Rydberg blockade on a 14-site fragment of the simple cubic lattice, at detuning Δ = 0.5

Among 14 atoms, the blockaded pairs are the path 3–4–…–7, the path 8–9–…–12, 1–2, 1–5, 2–10, 3–8, 4–9, 5–10, 5–13, 6–11, 7–12, 10–14, 13–14. No such pair may be doubly excited. In units of half the Rabi frequency, H = −Σ σˣᵢ − Δk on the allowed configurations, where k counts excited atoms and Δ = 0.5. Bound the lowest energy E₀.

Bounds, including those on Hψ/ψ, ⟨k⟩ and the cliques' levels, are rounded outwards (lower ones down, upper ones up). Widths come from the printed bounds.

Keeping the blockade only inside the cliques {1,2}, {3,8}, {4,9}, {5,13}, {6,11}, {7,12}, {10,14} enlarges the space, which can only lower the energy. Each clique is then a superatom whose drive grows as √size, with lowest level −(0.5 + √(0.25 + 4×2))/2 > −1.687, so E₀ ≥ −7×1.687 = −11.809.

Off-diagonal elements are ≤ 0, so E₀ ≥ min Hψ/ψ for any ψ > 0 (Barta). The N(k) configurations with k excitations leave at most F(k) atoms free to be excited. Take ψ = 0.84ᵏ. Then Hψ/ψ (last column) is lowest for an excited set that leaves the most free:
k | N | such a set | its free atoms | F | −k/0.84 − 0.5k − 0.84F ≥
0 | 1 | {} | {1…14} | 14 | −11.76
1 | 14 | {1} | {3,4,6…14} | 11 | −10.94
2 | 72 | {1,13} | {3,4,6…12} | 9 | −10.95
3 | 176 | {1,4,8} | {6,7,10…14} | 7 | −10.96
4 | 216 | {1,4,8,13} | {6,7,10,11,12} | 5 | −10.97
5 | 128 | {1,4,6,8,12} | {10,13,14} | 3 | −10.98
6 | 32 | {1,4,6,8,10,12} | {13} | 1 | −10.99
7 | 2 | {1,4,6,8,10,12,13} | {} | 0 | −11.84
So this ψ gives E₀ ≥ −11.84. From above, ψ = 0.8ᵏ weights the rows by N×0.64ᵏ ≈ 1, 8.96, 29.5, 46.1, 36.2, 13.7, 2.20, 0.0880. The unrounded weights give ⟨k⟩ ≥ 3.1469, so E₀ ≤ −(0.5 + 2/0.8)⟨k⟩ ≤ −9.44.

Now let ψ be any function of k. Barta gives E₀ ≥ −10.98 if every ratio r(k) = ψ(k+1)/ψ(k) has F(k)r(k) ≤ 10.98 − 0.5k − k/r(k−1). Rounding each down:
  r(0) = 10.98/14 → 0.784
  r(1) = (10.98 − 0.5 − 1/0.784)/11 → 0.836
  r(2) = (10.98 − 1 − 2/0.836)/9 → 0.843
  r(3) = (10.98 − 1.5 − 3/0.843)/7 → 0.845
  r(4) = (10.98 − 2 − 4/0.845)/5 → 0.849
  r(5) = (10.98 − 2.5 − 5/0.849)/3 → 0.863
  r(6) = (10.98 − 3 − 6/0.863)/1 → 1.027
and finally 10.98 − 3.5 − 7/1.027 ≈ 0.66 ≥ 0. This is a tridiagonal eigenproblem with squared off-diagonals (k+1)F(k) = 14, 22, 27, 28, 25, 18, 7. Rayleigh's upper bound replaces F(k) by its mean (k+1)N(k+1)/N(k), giving 14, 2²×72/14 ≈ 20.6, 3²×176/72 ≈ 22.0, 4²×216/176 ≈ 19.6, 5²×128/216 ≈ 14.8, 6²×32/128 ≈ 9.00, 7²×2/32 ≈ 3.06.

Barta's and Rayleigh's bounds, each optimized separately, with parameters counted after symmetry and widths relative to the 6.1365 that driving provably gains below −3.5:
  ψ(k), from the two tridiagonal eigenvalues (7 parameters): [−10.9701, −9.4705], 24%
  a factor per excited atom (4 parameters): [−11.8030, −9.4770], 38%
  × a function of k (10 parameters): [−10.9415, −9.4997], 23%
  × a factor per free atom (14 parameters): [−9.9365, −9.6137], 5.3%
  × second-neighbour pair factors (19 parameters): [−9.8677, −9.6192], 4.0%
  eigenvector (all 641 configurations): [−9.6366, −9.6365]

Elsewhere ψ(k) gives [−3.04, −2.94] at Δ = −4, [−9.21, −8.01] at Δ = 0, [−17.92, −16.08] at Δ = 2 and [−140.36, −140.15] at Δ = 20. For large Δ the ends approach −7Δ − 7/Δ and −7Δ − 3.06/Δ.